Diffusion coefficient of a generalized exclusion process with up to 3 particles a site

Each site of an infinite chain holds 0 to 3 particles. Strings of adjacent sites change at these rates:
10 ⇌ 01: 1 both ways
11 ⇌ 02: 1 both ways
12 ⇌ 03: 4 both ways
20 ⇌ 11: 1 both ways
21 ⇌ 12: 3 both ways
22 ⇌ 13: 3 both ways
30 ⇌ 21: 4 both ways
31 ⇌ 22: 3 both ways
32 ⇌ 23: 1 both ways
In equilibrium the sites are independent, and 0, 1, 2, 3 have probabilities 1/4, 1/4, 1/4, 1/4. Particles are conserved, so there is no gap: if nothing else is conserved, hydrodynamics predicts that a wave of small wave number k relaxes at the rate Dk². Bound the Green–Kubo coefficient D.

Bounds are rounded outwards (lower ones down, upper ones up). Percentages come from the printed bounds, and the one after “at least” is rounded down.

The density is 3/2, and the particle number's variance per site is χ = 5/4. By the Varadhan–Spohn formula, Dχ is the infimum of ΣPc(d + δG)². The sum is over the forward moves, of probability P, rate c and particle displacement d, and δG is the change in any weighted count G of local patterns. G = 0 gives Dχ ≤ (1/16) + (1/16) + (1/16)(4) + (1/16) + (1/16)(3) + (1/16)(3) + (1/16)(4) + (1/16)(3) + (1/16) = 21/16, so D ≤ 21/20.

Upper bounds. Let N count a pattern, with * for any site. Scaling one count optimally removes b²/A, where b = ΣPc·d·δG and A = ΣPc·δG². For G = N(23) − N(32), the flux Pc splits by (d, δG) as (1, −1): 25/64, (1, 0): 183/256, (1, 1): 23/128, (1, 2): 7/256. The distinct gains from a pattern of up to 2 sites that contains no 0, alone or less its mirror image:
G | b | A | D ≤
N(12) | −1/16 | 91/128 | 1.046
N(13) | 3/64 | 65/128 | 1.047
N(23) | −5/64 | 11/32 | 1.036
N(12) − N(21) | −1/8 | 59/64 | 1.037
N(13) − N(31) | 3/32 | 85/128 | 1.040
N(23) − N(32) | −5/32 | 87/128 | 1.022

Lower bounds. Take other reversible rates a, of either sign, on the same moves, such that forward minus backward rates in a window equal h(window less its last site) − h(window less its first). Then ΣPa·δG = 0 for every G, and Cauchy–Schwarz gives Dχ ≥ (ΣPad)²/Σ(Pa²/c).
With each rule padded to 2 sites, take a = 3 for 10→01, 5 for 11→02, 12 for 12→03, 5 for 20→11, 14 for 21→12, 9 for 22→13, 12 for 30→21, 9 for 31→22, 7 for 32→23. Then h = 3[1] + 5[2] + 12[3], where brackets test a pattern. So Dχ ≥ (19/4)²/(449/24), and D ≥ 0.9648.

Optimizing over all patterns, or all such rates, within a window:
sites | independent choices of a | D ≥ | D ≤ | seconds
2 | 3 | 0.9649 | 1.0211 | 0.01
3 | 3 | 0.9649 | 1.0183 | 0.1
4 | 24 | 1.0126 | 1.0179 | 1
5 | 78 | 1.0139 | – | 2

So 1.0139 ≤ D ≤ 1.0179, a width of 0.39% of the upper bound. The uncorrelated estimate G = 0 is too high by at least 3.1%. With the same rates at other densities (a on 4 sites, G on 3):
density | bound from G = 0 | D ≥ | D ≤
51/410 | 0.8684 | 0.8670 | 0.8671
9/20 | 0.8665 | 0.8589 | 0.8595
51/20 | 1.196 | 1.158 | 1.161
1179/410 | 1.148 | 1.137 | 1.138